Adding strictly correlated electrons to 6 sites of a square lattice

A finite lattice model has any number of electrons, at most one per site. The sites are A (1,0), B (2,0), C (1,1), D (1,2), E (0,3), F (1,3):

    A B
    C
    D
  E F

The screened pair energy 120 exp(−r/5)/r is rounded to w = 98, 64, 40, 34, 22, 20, 16 at squared distances r² = 1, 2, 4, 5, 9, 10, 13. For 0 ≤ x ≤ 0.8 the mean occupations are ρ = A x, B x, C 0.2 + x, D 0.9, E 0.4, F 0.9. A plan is a mixture of configurations (lists of occupied sites) with these means, and V(x) is the least mean repulsion of any plan.

The pair energies are
   B  C  D  E  F
A 98 98 40 20 22
B    64 34 16 20
C       98 34 40
D          64 98
E             98

Lower bounds. For a potential u on the sites, let c be the least of repulsion minus summed u over the 64 configurations. Averaging over a plan gives V(x) ≥ c + Σ u_i ρ_i(x), a line of slope u_A + u_B + u_C. Each u below is optimal at the stated x, and a configuration that attains c is in brackets.
1. At x = 0, u = (62, 54, 138, 226, 162, 202) has c = 160 − 490 = −330 (ADF) and Σuρ = 477.6 + 254x, so V ≥ 147.6 + 254x.
2. At x = 0.8, u = (258, 216, 314, 314, 212, 258) has c = 566 − 1314 = −748 (ABCDE) and Σuρ = 662.4 + 788x, so V ≥ −85.6 + 788x.
3. Lines 1 and 2 cross at x ≈ 0.44, where u = (158, 118, 234, 264, 182, 226) has c = 312 − 800 = −488 (ACEF) and Σuρ = 560.6 + 510x, so V ≥ 72.6 + 510x.
4. Lines 1 and 3 cross at x ≈ 0.29, where u = (108, 100, 184, 242, 178, 218) has c = 160 − 568 = −408 (ADF) and Σuρ = 522 + 392x, so V ≥ 114 + 392x.
5. Lines 2 and 3 cross at x ≈ 0.57, where u = (210, 168, 252, 282, 198, 242) has c = 510 − 1100 = −590 (ABDEF) and Σuρ = 601.2 + 630x, so V ≥ 11.2 + 630x.
6. Lines 1 and 4 cross at x ≈ 0.24, where u = (78, 70, 154, 242, 178, 218) has c = 160 − 538 = −378 (ADF) and Σuρ = 516 + 302x, so V ≥ 138 + 302x.
7. Lines 3 and 4 cross at x ≈ 0.35, where u = (130, 118, 206, 264, 182, 226) has c = 342 − 802 = −460 (ADEF) and Σuρ = 555 + 454x, so V ≥ 95 + 454x.
8. Lines 3 and 5 cross at x ≈ 0.51, where u = (194, 152, 236, 266, 182, 226) has c = 312 − 838 = −526 (ABDF) and Σuρ = 562.8 + 582x, so V ≥ 36.8 + 582x.
9. Lines 2 and 5 cross at x ≈ 0.61, where u = (240, 198, 296, 296, 212, 256) has c = 510 − 1202 = −692 (ABCEF) and Σuρ = 640.8 + 734x, so V ≥ −51.2 + 734x.
10. Lines 4 and 7 cross at x ≈ 0.31, where u = (126, 114, 202, 260, 182, 222) has c = 342 − 790 = −448 (ADEF) and Σuρ = 547 + 442x, so V ≥ 99 + 442x.
11. Lines 3 and 8 cross at x ≈ 0.50, where u = (160, 118, 236, 266, 182, 226) has c = 396 − 888 = −492 (ACDF) and Σuρ = 562.8 + 514x, so V ≥ 70.8 + 514x.
12. Lines 2 and 9 cross at x ≈ 0.64, where u = (256, 214, 312, 312, 212, 256) has c = 566 − 1306 = −740 (ABCDE) and Σuρ = 658.4 + 782x, so V ≥ −81.6 + 782x.

Upper bounds. At both ends, and wherever the highest line changes, a plan attains it:
x = 0: 0.6 DF + 0.2 DEF + 0.1 CDE + 0.1 CEF costs 0.6·98 + 0.2·260 + 0.1·196 + 0.1·172 = 147.6.
Lines 1 and 6, x = 9.6/48 = 0.2: 0.2 ADF + 0.2 BDF + 0.2 CDF + 0.2 DEF + 0.1 CDE + 0.1 CEF costs 0.2·160 + 0.2·152 + 0.2·236 + 0.2·260 + 0.1·196 + 0.1·172 = 198.4.
Lines 6 and 4, x = 24/90 = 4/15: 4/15 ADF + 4/15 CDF + 0.2 BDEF + 0.1 CDE + 0.1 CEF + 1/15 BDF costs (4/15)·160 + (4/15)·236 + 0.2·330 + 0.1·196 + 0.1·172 + (1/15)·152 = 3278/15.
Lines 4 and 10, x = 15/50 = 0.3: 0.3 ADF + 0.3 CDF + 0.2 BDEF + 0.1 BCEF + 0.1 CDE costs 0.3·160 + 0.3·236 + 0.2·330 + 0.1·272 + 0.1·196 = 231.6.
Lines 10 and 7, x = 4/12 = 1/3: 1/3 CDF + 4/15 ADF + 2/15 BDEF + 0.1 BCDE + 0.1 BCEF + 1/15 ADEF costs (1/3)·236 + (4/15)·160 + (2/15)·330 + 0.1·310 + 0.1·272 + (1/15)·342 = 739/3.
Lines 7 and 3, x = 22.4/56 = 0.4: 0.2 ADEF + 0.2 ADF + 0.2 BCDF + 0.2 CDF + 0.1 BCDE + 0.1 BCEF costs 0.2·342 + 0.2·160 + 0.2·354 + 0.2·236 + 0.1·310 + 0.1·272 = 276.6.
Lines 3 and 11, x = 1.8/4 = 0.45: 0.35 BCDF + 0.2 ADEF + 0.15 ADF + 0.1 ACEF + 0.1 BCDE + 0.1 CDF costs 0.35·354 + 0.2·342 + 0.15·160 + 0.1·312 + 0.1·310 + 0.1·236 = 302.1.
Lines 11 and 8, x = 34/68 = 0.5: 0.4 BCDF + 0.2 ADEF + 0.1 ACDF + 0.1 ACEF + 0.1 ADF + 0.1 BCDE costs 0.4·354 + 0.2·342 + 0.1·396 + 0.1·312 + 0.1·160 + 0.1·310 = 327.8.
Lines 8 and 5, x = 25.6/48 = 8/15: 11/30 BCDF + 0.2 ADEF + 1/6 ACDF + 0.1 ACEF + 0.1 BCDE + 1/15 ABDF costs (11/30)·354 + 0.2·342 + (1/6)·396 + 0.1·312 + 0.1·310 + (1/15)·312 = 347.2.
Lines 5 and 9, x = 62.4/104 = 0.6: 0.3 ACDF + 0.3 BCDF + 0.2 ABDEF + 0.1 ACEF + 0.1 BCDE costs 0.3·396 + 0.3·354 + 0.2·510 + 0.1·312 + 0.1·310 = 389.2.
Lines 9 and 12, x = 30.4/48 = 19/30: 11/30 ACDF + 7/30 BCDF + 1/6 ABDEF + 0.1 ABCEF + 0.1 BCDE + 1/30 BCDEF costs (11/30)·396 + (7/30)·354 + (1/6)·510 + 0.1·510 + 0.1·310 + (1/30)·566 = 1241/3.
Lines 12 and 2, x = 4/6 = 2/3: 1/3 ACDF + 4/15 BCDF + 2/15 ABDEF + 0.1 ABCDE + 0.1 ABCEF + 1/15 BCDEF costs (1/3)·396 + (4/15)·354 + (2/15)·510 + 0.1·566 + 0.1·510 + (1/15)·566 = 6596/15.
x = 0.8: 0.4 ABCDF + 0.2 ACDF + 0.2 BCDEF + 0.1 ABCDE + 0.1 ABCEF costs 0.4·612 + 0.2·396 + 0.2·566 + 0.1·566 + 0.1·510 = 544.8.
Mixing neighbouring plans attains it in between, so V is exact throughout. Its greatest sag below its end-to-end chord is 69.6, and relative to that the largest gap was 53% with 2 lines, 9.9% with 3 or 4, 4.0% with 5 or 6, 1.9% with 7 or 8, 0.46% with 9, 0.27% with 10 and 0.26% with 11.

At a kink two potentials are optimal, so their difference stops a combination of counts n from fluctuating:
x | slope | in every optimal plan
0.2 | 254 → 302 | n(ABCDEF) = 3
4/15 | 302 → 392 | n(ABC) = 1
0.3 | 392 → 442 | 9n(ACD) + 7n(B) + 2n(EF) = 20, and also n(ABCD) = 2
1/3 | 442 → 454 | n(ABCDF) = 3
0.4 | 454 → 510 | n(AC) = 1
0.45 | 510 → 514 | n(ACD) = 2
0.5 | 514 → 582 | n(AB) = 1
8/15 | 582 → 630 | n(ABCDEF) = 4
0.6 | 630 → 734 | 22n(C) + 15n(AB) + 7n(DEF) = 51, and also n(ABC) = 2
19/30 | 734 → 782 | n(ABCD) = 3
2/3 | 782 → 788 | n(ABCDF) = 4
For any bias b between 630 and 734, V(x) − bx is least at x = 0.6. Of the slope's overall rise of 534, the kinks where the total number is sharp carry 48 at x = 0.2 (three electrons) and 48 at x = 8/15 (four electrons).